# Selected configuration interaction with a rigorous bound on everything left out: 5 electrons in 5 orbitals of the ketenyl radical with its C1–C2–O angle at 125°

The ketenyl radical (C₂HO, SMILES [CH]=C=O, with its heavy atoms numbered from the left), with its C1–C2–O angle set to 125°. It lies in the xy plane. Bond lengths in Å: C1–C2 1.25. We keep 5 electrons in 5 localized ROHF/cc-pVDZ orbitals of the doublet, and freeze the other 16. Filled in the mean field: 1 = σ(C1–C2), 2 = π(C1–C2). Half filled: 3 = pz(C1) − pz(O). Empty: 4 = π*(C1–C2), 5 = σ*(C1–C2). The exchange integrals (pq|pq) listed below are rounded up, to keep the repulsion positive.

H = Σ h_pq E_pq + ½ Σ (pq|rs) (E_pq E_rs − δ_qr E_ps), where E_pq = a†_p↑ a_q↑ + a†_p↓ a_q↓. It is defined by these rounded integrals, in units of 10 millihartree, with h_pq = h_qp and (pq|rs) = (qp|rs) = (rs|pq). Any others are zero.
h11 = −326, h22 = −233, h33 = −214, h44 = −199, h55 = −171, h12 = −6, h14 = 9, h15 = −3, h24 = −4, h25 = −6, h45 = 13
(11|11) = 77, (11|22) = 54, (11|33) = 49, (11|44) = 52, (11|55) = 71, (22|22) = 48, (22|33) = 41, (22|44) = 47, (22|55) = 53, (33|33) = 46, (33|44) = 41, (33|55) = 48, (44|44) = 50, (44|55) = 53, (55|55) = 71
(12|12) = 8, (13|13) = 6, (14|14) = 4, (15|15) = 14, (23|23) = 2, (24|24) = 15, (25|25) = 4, (34|34) = 2, (35|35) = 3, (45|45) = 5
(11|12) = 3, (11|14) = −4, (11|15) = −1, (11|25) = 3, (11|45) = −2, (22|12) = 1, (22|24) = −1, (22|25) = 2, (22|45) = −1, (33|12) = 3, (33|14) = −2, (33|15) = 5, (33|24) = 5, (33|25) = 1, (33|45) = −2, (44|15) = −1, (44|24) = −2, (44|25) = 1, (44|45) = −1, (55|12) = 2, (55|14) = −3, (55|15) = −1, (55|24) = −1, (55|25) = 1, (55|45) = −1
(12|15) = 2, (12|24) = 4, (12|25) = 1, (12|45) = 4, (13|35) = 2, (14|15) = −1, (14|24) = −2, (14|25) = 2, (15|24) = 10, (15|25) = 1, (15|45) = −3, (23|34) = 1, (24|45) = −2

Proved bounds are rounded outwards, and the gaps between them come from the printed numbers. Means, estimates and other approximate numbers below are rounded one at a time, so a list of them can miss its exact total in the last digit, and one that shows as zero may just be small.

Let E be the lowest energy of 5 electrons with total spin 1/2. Diagonalizing H among a few configurations gives an upper bound, and second-order perturbation theory estimates what the others add. The aim is to turn that estimate into a lower bound, without using any matrix element between two of the others. Write n1 = E_11, T12 = E_12 + E_21 and so on.

## A cheap bound that depends only on the occupations

Let δn = n − (2, 2, 1, 0, 0), and let X_pq be δn_p for p = q and T_pq for p < q. Let W = ½ Σ (pq|rs) X_pq X_rs, summed over p ≤ q and r ≤ s. Then H − W is a one-electron operator, which is h plus the mean field's Hartree potential, less its Hartree energy and the self-interaction ½ Σ (pr|rq) E_pq:
H − W = −878.5 − 69.5 δn1 − 26.5 δn2 − 17.5 δn3 + 2 δn4 + 76.5 δn5 + 3.5 T12 + 0.5 T14 − 0.5 T15 + 3.5 T25 + 6.5 T45
Completing the square on each T in W leaves a screened repulsion between the δn alone. Rounded, with its diagonal lowered until an exact Cholesky factorization shows that W − W′ is a sum of squares, it is
W′ = 24 δn1² + 21.5 δn2² + 19 δn3² + 23.5 δn4² + 29 δn5² + 45 δn1 δn2 + 38 δn1 δn3 + 45 δn1 δn4 + 53 δn1 δn5 + 37 δn2 δn3 + 44 δn2 δn4 + 47 δn2 δn5 + 38 δn3 δn4 + 41 δn3 δn5 + 48 δn4 δn5
Squaring a_p ± a_q and its adjoint shows that ±T_pq is at most n_p + n_q, at most 4 − n_p − n_q, and so at most 2. Bound each T in H − W by the first of these if the mean field puts fewer than two electrons in p and q, by the second if it puts more, and otherwise by 2. Then H ≥ M, where
M = −887.5 − 66 δn1 − 23 δn2 − 17.5 δn3 − 4.5 δn4 + 70 δn5 + W′

From here on, write the occupations in a row, and measure energies from that of the mean-field determinant 22100, which is −835. M is −52.5 there, so it is a poor bound by itself. But it is positive for most occupations, and only seven of the 51 ways to occupy the orbitals with this spin have M ≤ 0:
22100: −52.5, 22010: −35, 21200: −43.5, 21110: −33, 21020: −13.5, 20210: −24, 20120: −11.5

## Completing the square on the coupling

Let P project on some chosen occupations, with all their spin couplings, and Q on the rest. Take an energy L below the M of all the rest, and let D = Q (M − L) Q and C = Q H P. Then
H − L = (D + C)† D⁻¹ (D + C) + Q (H − M) Q + [P (H − L) P − C† D⁻¹ C].
The first two terms are nonnegative, so E ≥ L whenever the small matrix in brackets is. That matrix is second-order perturbation theory, with M in its denominators in place of the true energies. In each round below, the matrix in brackets was checked to be positive in exact arithmetic, and the upper bound, which is the lowest eigenvalue of PHP rounded up, was checked too. We stop if the two bounds differ by less than 1 millihartree plus 12% of the upper bound's size. Start with P as the occupations just listed.

## Round 1

P has eight states. The upper bound is −3.16, and the highest L that works is −6.71. The lowest eigenvector x of the matrix in brackets has its main weights of about 0.97 on 22100 and 0.03 on 20120.
For the main occupations outside P, the table shows the length v of the part of Hx that has them, the mean energy H̄ of that part, and how much it lowers the energy of x in perturbation theory and in the bound. The table has up to ten of them, those for which its last column is largest.

| occupations | v | H̄ | M | v²/(H̄ − L) | v²/(M − L) |
| --- | --- | --- | --- | --- | --- |
| 21101 | 1.99 | 105.0 | 44 | 0.04 | 0.08 |
| 20111 | 1.68 | 140.4 | 63.5 | 0.02 | 0.04 |
| 20102 | 3.10 | 216.0 | 147.5 | 0.04 | 0.06 |
| 12110 | 0.51 | 79.8 | 11.5 | 0.00 | 0.01 |
| 12101 | 2.91 | 151.7 | 83.5 | 0.05 | 0.09 |
| 11120 | 2.38 | 121.5 | 34 | 0.04 | 0.14 |
| 11111 | 15.72 | 212.2 | 104 | 1.13 | 2.23 |
| 02120 | 2.60 | 173.0 | 80.5 | 0.04 | 0.08 |
| 02102 | 13.78 | 309.0 | 219.5 | 0.60 | 0.84 |
| 00122 | 2.33 | 377.0 | 264.5 | 0.01 | 0.02 |

Summed over everything outside P, with unrounded values, the energy of x is lowered by about 2.00 in perturbation theory and by 3.63 in the bound.
In the table, the difference is largest for 11111 and 02102, so move those into P.

## Round 2

P has 14 states. The upper bound is −4.77, and the highest L that works is −5.56. The lowest eigenvector x of the matrix in brackets has its main weights of about 0.95 on 22100 and 0.03 on 20120.

| occupations | v | H̄ | M | v²/(H̄ − L) | v²/(M − L) |
| --- | --- | --- | --- | --- | --- |
| 21101 | 2.83 | 105.2 | 44 | 0.07 | 0.16 |
| 20111 | 1.81 | 140.4 | 63.5 | 0.02 | 0.05 |
| 20102 | 3.17 | 216.0 | 147.5 | 0.05 | 0.07 |
| 12101 | 2.92 | 149.8 | 83.5 | 0.05 | 0.10 |
| 11120 | 2.94 | 121.4 | 34 | 0.07 | 0.22 |
| 10121 | 1.23 | 232.2 | 126.5 | 0.01 | 0.01 |
| 10112 | 1.42 | 289.3 | 203.5 | 0.01 | 0.01 |
| 02120 | 2.74 | 173.0 | 80.5 | 0.04 | 0.09 |
| 02111 | 1.69 | 238.6 | 145.5 | 0.01 | 0.02 |
| 00122 | 4.59 | 377.0 | 264.5 | 0.06 | 0.08 |

Summed over everything outside P, with unrounded values, the energy of x is lowered by about 0.40 in perturbation theory and by 0.81 in the bound.
In the table, the difference is largest for 21101, 12101, 11120 and 02120, so move those into P.

## Round 3

P has 21 states. The upper bound is −4.99, and the highest L that works is −5.26. The lowest eigenvector x of the matrix in brackets has its main weights of about 0.95 on 22100 and 0.04 on 20120.

Summed over everything outside P, with unrounded values, the energy of x is lowered by about 0.17 in perturbation theory and by 0.27 in the bound.
The two bounds are now close, so stop here.

## Result

So −840.26 ≤ E ≤ −839.99 is proved for this Hamiltonian. The window is 0.27 wide (about 2.7 millihartree), against the 4.99 by which the upper bound lies below the mean-field determinant. Diagonalizing in floating point gives E ≈ −840.16, which isn't part of the proof.